Positive kernels for the spin-3/2 chain with XX couplings 2/(r² + 1)

Each site n ∈ ℤ has a spin Sₙ of length 3/2 (ħ = 1), and

H = Σₙ Σᵣ J(r) (SˣₙSˣₙ₊ᵣ + SʸₙSʸₙ₊ᵣ),

with J(r) = 2/(r² + 1) for every r ≥ 1. Bound the ground-state energy per site, e, with no cut-off on the range.

Bounds are rounded outwards (lower ones down, upper ones up), and each term of a lower bound is rounded down. Gaps and percentages come from the printed numbers.

For a block of ℓ adjacent spins with total spin T, let Q(ℓ) = (Tˣ)² + (Tʸ)² ≥ 0. Summed over positions, it holds each pair at distance r < ℓ with weight 2(ℓ − r), and each [(Sˣₙ)² + (Sʸₙ)²] with weight ℓ. Since J = 1, 2/5, 1/5, 2/17, 1/13, 2/37, … is convex, the numbers a(ℓ) = [J(ℓ − 1) − 2J(ℓ) + J(ℓ + 1)]/2 are positive: a(4) = 23/1105, a(5) = 73/8177, a(6) ≈ 0.00441, a(7) ≈ 0.00241, …. Per site, the sum of a(ℓ)Q(ℓ) over ℓ ≥ 4 is ½G(0) [(Sˣₙ)² + (Sʸₙ)²] + Σᵣ G(r) [SˣₙSˣₙ₊ᵣ + SʸₙSʸₙ₊ᵣ], where G equals J for r ≥ 3 and continues inwards along a straight line, G(2) = 24/85, G(1) = 31/85 and G(0) = 38/85. G is called a positive kernel because this operator is nonnegative. Odd blocks have half-integer spin and Q ≥ 1/2, so it is even at least (1/2)[a(5) + a(7) + …] ≥ 0.0066.

Taking that operator out of H leaves J − G = 54/85 at r = 1 and 2/17 at r = 2, and the self-energy −(19/85) [(Sˣₙ)² + (Sʸₙ)²]. This is the sum of the translates of

K = (27/85) (Sˣ₁Sˣ₂ + Sʸ₁Sʸ₂ + Sˣ₂Sˣ₃ + Sʸ₂Sʸ₃) + (2/17) (Sˣ₁Sˣ₃ + Sʸ₁Sʸ₃) − (19/255) [(Sˣ₁)² + (Sʸ₁)² + (Sˣ₂)² + (Sʸ₂)² + (Sˣ₃)² + (Sʸ₃)²],

and so at least K's lowest level per site. The sectors of K begin at −2.04925 for total Sᶻ = ±½ (12 states), −1.906 for ±3/2 (10), −1.594 for ±5/2 (6), −1.076 for ±7/2 (3) and −57/170 ≈ −0.335 for ±9/2 (1). So e ≥ −2.0493 + 0.0066 = −2.0427.

A matrix-product state of bond dimension 24, with blocks of over 49 spins bounded piecewise by Cauchy–Schwarz, gives e ≤ −1.835. It has ⟨Q(4)⟩ = 2.15, ⟨Q(5)⟩ = 4.08, ⟨Q(6)⟩ = 2.87, ⟨Q(7)⟩ = 4.68 and ⟨Q(12)⟩ = 4.93. Its Σ a(ℓ)[⟨Q(ℓ)⟩ − min Q(ℓ)] over 4 ≤ ℓ ≤ 49 is 0.122, which is 59% of the gap from −1.835 down to −2.0427.

Using only blocks with ℓ ≥ 6 gives G(0), …, G(4) ≈ 0.1913, 0.1684, 0.1455, 0.1227, 0.09979, so J − G ≈ 0.8316, 0.2545, 0.0773, 0.0179. Sharing each remaining term unevenly among its copies on five spins gives

K = 0.2 (Sˣ₁Sˣ₂ + Sʸ₁Sʸ₂) + 0.2158 (Sˣ₂Sˣ₃ + Sʸ₂Sʸ₃) + 0.2158 (Sˣ₃Sˣ₄ + Sʸ₃Sʸ₄) + 0.2 (Sˣ₄Sˣ₅ + Sʸ₄Sʸ₅) + 0.12 (Sˣ₁Sˣ₃ + Sʸ₁Sʸ₃) + 0.0145 (Sˣ₂Sˣ₄ + Sʸ₂Sʸ₄) + 0.12 (Sˣ₃Sˣ₅ + Sʸ₃Sʸ₅) + 0.03865 (Sˣ₁Sˣ₄ + Sʸ₁Sʸ₄) + 0.03865 (Sˣ₂Sˣ₅ + Sʸ₂Sʸ₅) + 0.0179 (Sˣ₁Sˣ₅ + Sʸ₁Sʸ₅) + 0.04 [(Sˣ₁)² + (Sʸ₁)²] − 0.12 [(Sˣ₂)² + (Sʸ₂)²] + 0.0644 [(Sˣ₃)² + (Sʸ₃)²] − 0.12 [(Sˣ₄)² + (Sʸ₄)²] + 0.04 [(Sˣ₅)² + (Sʸ₅)²].

The lowest sectors of K begin at −1.9090 for total Sᶻ = ±½, −1.897 for ±3/2, −1.856 for ±5/2 and −1.749 for ±7/2. So e ≥ −1.9090 + 0.0021 (odd blocks) − 0.0006 (rounding of the couplings) = −1.9075.

Below, couplings that fit in a cluster are bounded by minimizing over density matrices with equal left and right marginals. The longer ones are each set to their least value, about −2.803 J(r), or absorbed in a kernel that equals J at those distances. It is the straight line, or an optimized one that may hold any squares of weighted sums of 25 adjacent spins and reweight the odd blocks. A gap is the distance to −1.835 as a fraction of |e| ≈ 1.835.

spins | ΣJ beyond the cluster | bond by bond | gap | straight line | gap | optimized | gap | its time
3 | 0.75 | −3.929 | 114% | −2.013 | 9.7% | −1.957 | 6.6% | 0.2 s
4 | 0.55 | −3.643 | 99% | −1.968 | 7.2% | −1.935 | 5.4% | 0.5 s
5 | 0.44 | −3.055 | 66% | −1.906 | 3.9% | −1.886 | 2.8% | 27 s

Altogether −1.886 ≤ e ≤ −1.835. The lower bound comes from the table's optimized entry for five spins, by a separate certificate that is not printed. On five spins the optimized kernel leaves a gap of 0.051, 24 times smaller than the 1.220 from bounding far bonds one by one. The kernels there, and the uncertified means of SˣₙSˣₙ₊ᵣ + SʸₙSʸₙ₊ᵣ, are:

r | J | straight-line G | optimized G | mean with the optimized G | in the trial state
0 | – | 0.191 | 0.131 | – | –
1 | 1.0 | 0.168 | 0.109 | −2.431 | −2.384
2 | 0.40 | 0.146 | 0.091 | 2.077 | 1.949
3 | 0.20 | 0.123 | 0.083 | −2.052 | −1.781
4 | 0.12 | 0.100 | 0.080 | 2.212 | 1.659